Ising tree of five spins with a mode that stretches two bonds

With Pauli matrices X, Y, Z, and no cut-off on the quanta, whose energy is the unit,
H = h + a†a + gV(a + a†), g = 0.8,
h = X₁ + X₂ + X₃ + X₄ + X₅ + 0.5(Z₁Z₂ + Z₂Z₃ + Z₃Z₄ + Z₃Z₅),
V = Z₁Z₂ + Z₃Z₅.
Enclose the lowest energy E.

Bounds are rounded outwards (lower ones down, upper ones up). Gaps come from the printed numbers.

h has the lowest level −5.254. With |A|² = A†A, dropping |a + gV|² leaves h − 0.64V² ≥ −6.846, where
V² = 2 + 2Z₁Z₂Z₃Z₅.
The bound ignores the commutators
C = [h, V] = −2i(Y₁Z₂ + Z₁Y₂ + Y₃Z₅ + Z₃Y₅),
D = [V, C] = −4(X₁ + X₂ + X₃ + X₅),
C†C = 16 + 8(X₁X₂ + X₃X₅) + 8(Y₁Z₂Y₃Z₅ + Y₁Z₂Z₃Y₅ + Z₁Y₂Y₃Z₅ + Z₁Y₂Z₃Y₅).

Eigenstates have ⟨[H, Va]⟩ = ⟨(C − V)a − gV²⟩ = 0. Adding cg times this and its adjoint turns the square into |a + g(1 − c)V − gcC|², and leaves h − g²[(1 + c²)V² − c(1 − c)D + c²C†C]. Its lowest level, a lower bound on E for any c, is at least −6.494 at c = 0.05, −6.293 at 0.1, −6.265 at 0.15, −6.470 at 0.2 and −7.015 at 0.25 (near the best of eleven values tried, 10 ms in all). For c = 0.15 the operator is
h − 0.6544V² + 0.0816D − 0.0144C†C = −1.5392 + 0.6736(X₁ + X₂ + X₃ + X₅) + X₄ − 0.1152(X₁X₂ + X₃X₅) + 0.5(Z₁Z₂ + Z₂Z₃ + Z₃Z₄ + Z₃Z₅) − 0.1152(Y₁Z₂Y₃Z₅ + Y₁Z₂Z₃Y₅ + Z₁Y₂Y₃Z₅ + Z₁Y₂Z₃Y₅) − 1.3088Z₁Z₂Z₃Z₅.

The adiabatic bound works with the coordinate q = (a + a†)/2 instead. The zero-point energy of an oscillator of frequency κ gives a†a ≥ (1 − κ²)q² − (1 − κ)/2, and what is left can be minimized at each q. The lowest level of h + 1.6qV is concave in q, so it lies above its chords, and its slope is at most 3.2 in size. At q = −2, −1.75, …, 2 it is at least −7.957, −7.311, −6.71, −6.171, −5.717, −5.374, −5.172, −5.131, −5.254, −5.53, −5.932, −6.432, −7.004, −7.63, −8.293, −8.986, −9.699. With κ = 0.15 the worst piece is −4.315 − 2.652q + 0.9775q² − 0.425, at q ≈ 1.357, so E ≥ −6.539. A finer and wider grid gives −6.535 at κ = 0.15, and a coherent state at q = 1.3125 gives E ≤ −6.069.

Ritz gives −5.637 with 1 quantum, −5.859 with 2, −6.077 with 4 and −6.14596 with 8. From below, E ≥ x if every 32×32 pivot Fₙ = h + n − x − (n + 1)g²VFₙ₊₁⁻¹V is positive, where a completed square shows Fₙ ≥ n/2 for large n. With that and Ritz at 25 quanta, E is in [−6.1469114, −6.1469113] (80 ms). Relative to the shift from h's level (≈ 0.893) the gaps are 78% (square), 13% (commutator) and 43% (adiabatic).

uncertified means | h | V² | D | C†C
lowest level at c = 0 | −5.04 | 2.82 | 13.36 | 22.95
at c = 0.15 | −4.57 | 3.21 | 9.80 | 27.33
Ritz state, with ⟨a†a⟩ ≈ 1.5 | −4.45 | 3.22 | 9.30 | 28.93

As g varies, with the lower bounds on the left:
g | square | commutator (c) | adiabatic (κ) | E | coherent state
0.2 | −5.340 | −5.293 (0.15) | −5.380 (0.85) | [−5.281, −5.280] | −5.264
0.4 | −5.610 | −5.422 (0.15) | −5.570 (0.65) | [−5.373, −5.372] | −5.312
0.6 | −6.095 | −5.691 (0.15) | −5.888 (0.35) | [−5.595, −5.594] | −5.487
0.8 | −6.846 | −6.265 (0.15) | −6.535 (0.15) | [−6.147, −6.146] | −6.069
1.2 | −9.360 | −8.889 (0.05) | −9.257 (0.05) | [−8.787, −8.786] | −8.767
1.6 | −13.406 | −13.110 (0.05) | −13.570 (0) | [−13.076, −13.075] | −13.067